12 repelling beads joined by 15 springs

Classical beads a to l move in a plane. Each of the springs ab, bc, bl, cd, ce, cg, de, dk, ef, fg, fk, gh, gk, hi, hj has the energy r²/2, and each of the 66 pairs of beads adds −ln r, r being their distance. Springs can cross. Enclose the lowest energy E₀.

Bounds are rounded outwards (lower ones down, upper ones up), the best c down, and energies in other dimensions up. Unless stated otherwise, gaps come from the printed bounds, and shares of the gap are rounded so that they add up.

For any w > 0, −ln r ≥ m(w) − wr²/2 with m = (1 + ln w)/2, and equality at w = 1/r². Giving each pair a weight w leaves Σ m(w) plus a quadratic form in the positions, with the matrix Ω = L − L(w), where L is the springs' graph Laplacian and L(w) that of the weights. So Ω ⪰ 0 proves E₀ ≥ Σ m(w).

Equal weights. The degrees are 1, 3, 4, 3, 3, 3, 4, 3, 1, 1, 3, 1, and det(λ − L) = λ(λ − 1)²(λ − 3)²(λ − 5)(λ² − 5λ + 2)(λ⁴ − 12λ³ + 45λ² − 56λ + 10). Its lowest nonzero root, 0.21299, must cover the eigenvalue 12w of L(w), so w = 0.01774 (rounded down) and E₀ ≥ −100.06.

Paths. There are 15, 18, 17, 12, 4 pairs at graph distances D = 1, 2, 3, 4, 5. Try w = c/D². By Cauchy–Schwarz a pair's r² is at most D times the sum of r² along a shortest path, so it loads each spring there by c/D, shared equally among such paths. The loads, divided by c, are
bc gh: 1 + 5/2 + 9/3 + 8/4 + 4/5 = 9.3
cg: 1 + 4/2 + 7/3 + 8/4 + 4/5 = 8.1333
ab bl hi hj: 1 + 2/2 + 3/3 + 3/4 + 2/5 = 4.15
cd ce fg gk: 1 + 2/2 + 3/3 + 2/4 = 3.5
dk ef: 1 + 2/2 + 1/3 + 2/4 = 2.8333
de fk: 1 + 1/2 = 1.5
Loads up to 1 keep Ω ⪰ 0, so c ≈ 0.1075. The unrounded c gives m ≈ −0.6150, −1.3082, −1.7136, −2.0013, −2.2244 and E₀ ≥ −94.82. Testing Ω directly allows c = 0.1646, for −80.77.

Free weights. E is convex in the Gram matrix of the beads, so its minimum in 11 dimensions is easy to find, and its unrounded distances give the best w, here rounded down.
pairs | D | r | w | m | r in 2D
ab bl hi hj | 1 | 1.825 | 0.3 | −0.1020 | 1.82
bc gh | 1 | 3.590 | 0.0775 | −0.7787 | 3.59
cd ce fg gk | 1 | 1.332 | 0.563 | 0.2128 | 1.19
cg | 1 | 3.448 | 0.0841 | −0.7379 | 3.68
de fk | 1 | 1.103 | 0.821 | 0.4014 | 1.16
dk ef | 1 | 1.654 | 0.365 | −0.0039 | 1.59
ac cl gi gj | 2 | 5.234 | 0.0364 | −1.1566 | 5.23
al ij | 2 | 1.907 | 0.274 | −0.1473 | 1.90
bd be fh hk | 2 | 4.697 | 0.0453 | −1.0472 | 4.67
bg ch | 2 | 7.009 | 0.0203 | −1.4486 | 7.26
cf ck dg eg | 2 | 2.735 | 0.133 | −0.5087 | 2.70
df ek | 2 | 1.988 | 0.252 | −0.1892 | 1.97
ad ae dl el fi fj ik jk | 3 | 6.306 | 0.0251 | −1.3424 | 6.20–6.37
ag ci cj gl | 3 | 8.614 | 0.0134 | −1.6563 | 8.87
bf bk dh eh | 3 | 6.280 | 0.0253 | −1.3385 | 6.25
bh | 3 | 10.510 | 0.00905 | −1.8525 | 10.85
af ak di dj ei ej fl kl | 4 | 7.888 | 0.016 | −1.5676 | 7.79–7.93
ah bi bj hl | 4 | 12.083 | 0.00684 | −1.9925 | 12.44
ai aj il jl | 5 | 13.641 | 0.00537 | −2.1135 | 13.96–14.09
Ω has the diagonal 0.276, 2.138, 2.327, 0.713, 0.713, 0.713, 2.327, 2.138, 0.276, 0.276, 0.713, 0.276, and exact elimination finds only the positive pivots 0.276, 0.366, 0.436, 0.593, 0.442, 0.03, 0.252, 0.478, 0.002, 0.001, 0.0009. So E₀ ≥ −69.02. Weights of 14 digits (0.02 s) give −68.94, and with the best of 150 descents in 2D,
−68.94 ≤ E₀ ≤ −68.83.

Relative to the spring energy, which the virial theorem fixes at 33, the gap is 95% with equal weights, 79% with paths, 36% with the best c and 0.33% with free weights. The relaxed optimum spans 5 dimensions (numerically), with Σx² = 248, 6.67, 1.82, 1.82, 1.22 along its principal axes. The trial has Σx² = 263, 4.97. Of the gap, from unrounded values, 24.9% is the quadratic form Ω, and the tangents lose 75.1%, led by the rows of cd (45.9%), de (4.9%) and cg (4.2%). The best energies found in 1D (−63.76) and in 3D (−68.93) obey the same bound.